Bose–Bose mixture on the triangular lattice at filling 1/2 + 1/2

Each site of the infinite triangular lattice holds any number of bosons a and b, with n = n_a + n_b. A site has 6 neighbours.
H = −Σ_⟨ij⟩ K_ij + Σ u_i, with K_ij = a_i†a_j + ¼b_i†b_j + h.c. and u = 30n_a(n_a − 1) + 30n_b(n_b − 1) + 30n_a n_b.
Bound e, the lowest energy per site at mean density ⟨n_a⟩ = 1/2 and ⟨n_b⟩ = 1/2.

Bounds and percentage ranges are rounded outwards (lower ends down, upper ends up). Gaps and other percentages come from the printed numbers.

Anderson's bound writes H as a sum of overlapping cluster Hamiltonians h, each at least its lowest level. A chemical potential handles the density: replacing u by v = u − 2.7n_a − 4.3n_b shifts e by −3.5. Each h conserves N = Σ n, so small N can be diagonalized (levels at or near the minimum are rounded down, to certified floors). For the tail of large N, h is bounded by a sum of one-site floors, since K_ij ≤ κ_i + κ_j with κ = n_a + ¼n_b, and minimizing over the composition gives u ≥ (45/2)n² − 30n. Of the coefficients of n_a and n_b, the lower is used for n.
A bond has h = −K₁₂ + (1/6)(v₁ + v₂). On |a, b⟩, |ab, 0⟩ (symmetrized) it is [−7/6, −5/4; −5/4, 23/6]. For N = 0…2 the lowest levels, with their (N_a, N_b), are 0, −1.45 (1, 0), −1.4618 (1, 1). For whole n the floor is 3.75n² − 6.45n ≥ 5n − 7.9 on each end, so h ≥ 5N − 15.8, which is at least −0.8 from N = 3 on. So e ≥ 3.5 + 3 × (−1.4618) ≥ −0.886.

For the star of bonds around a site, let h be 0.76u − 11.96n_a − 12.1n_b at the centre, plus the mean of 0.24u − 0.7n_a − 0.88n_b − 3K over its 6 neighbours. For N = 0…10 the lowest levels, with their (N_a, N_b), are 0, −12.108 (0, 1), −12.404 (2, 0), −12.659 (3, 0), −12.848 (4, 0), −12.969 (5, 0), −13.018 (5, 1), −13.0195 (3, 4), −12.118 (2, 6), −11.169 (3, 6), −10.157 (4, 6), and none is below −9.076 from there to N = 15. For whole n the floor is 17.1n² − 37.76n ≥ 2.7n − 23.36 on the centre and 0.9n² − (109/60)n ≥ 2.7n − 5.45 on each of 6 tips, so h ≥ 2.7N − 56.06, which is at least −12.86 from N = 16 on. The stars add up to H with u replaced by u − 12.66n_a − 12.98n_b, so e ≥ 12.82 − 13.0195 ≥ −0.200.

Trial states bound e from above. The best Gutzwiller product of one-site states that was found has n = 1. On-site energy 0 and hopping 0 give e ≤ 0.000. Products of clusters of 2 sites, holding 1/6 of the bonds, give −0.025. Those of 3 sites, holding 1/3 of the bonds, give −0.048.

In the table, a cluster's bonds first have equal weights within a class, each with its share of its ends. Then each u, n_a, n_b and bond gets its own weight. The chemical potential is optimized for every entry. Sectors up to the listed N are certified one by one, on symmetric states, which hold the lowest level by Perron–Frobenius. An asterisk means that the tail's floor is reached, so a higher N could do better. Gaps from the reweighted bounds to −0.048 are relative to T = 0.100, the size of the hopping energy in the cluster product.
clusters | sites | N ≤ | states in the largest sector | e ≥ (equal) | e ≥ (reweighted) | gap | seconds
bonds | 2 | 18 | 50 | −0.886 | −0.886 | 838% | 0.4
pairs of adjacent bonds | 3 | 6 | 52 | −0.564 | −0.499 | 451% | 0.2
triangles | 3 | 6 | 19 | −0.478 | −0.478 | 430% | 0.06
two triangles on one bond | 4 | 8 | 349 | −0.376 | −0.353 | 305% | 1
stars | 7 | 15 | 19299 | −0.254 | −0.199* | 151% | 43

For the stars, leaving the weights of n or of u unoptimized gives −0.229 or −0.253. With all weights free, also making equivalent sites agree on every P(n) up to n = 4 gives −0.193. Thus −0.193 ≤ e ≤ −0.048, and the Gutzwiller bound is too high by 48% to 193% of T.

With the hopping scaled by s, using reweighted two triangles on one bond:
s | e ≥ | Gutzwiller e ≤
1/4 | −0.020 | 0.000
1/2 | −0.081 | 0.000
3/4 | −0.190 | 0.000
5/4 | −0.575 | 0.000
3/2 | −0.859 | 0.000
2 | −1.616 | −0.204
As e is concave in s, the true hopping energy at s = 1 is at least (−1.616 + 0.048)/1 = −1.568 and at most (−0.048 + 0.02)/0.75 < −0.037.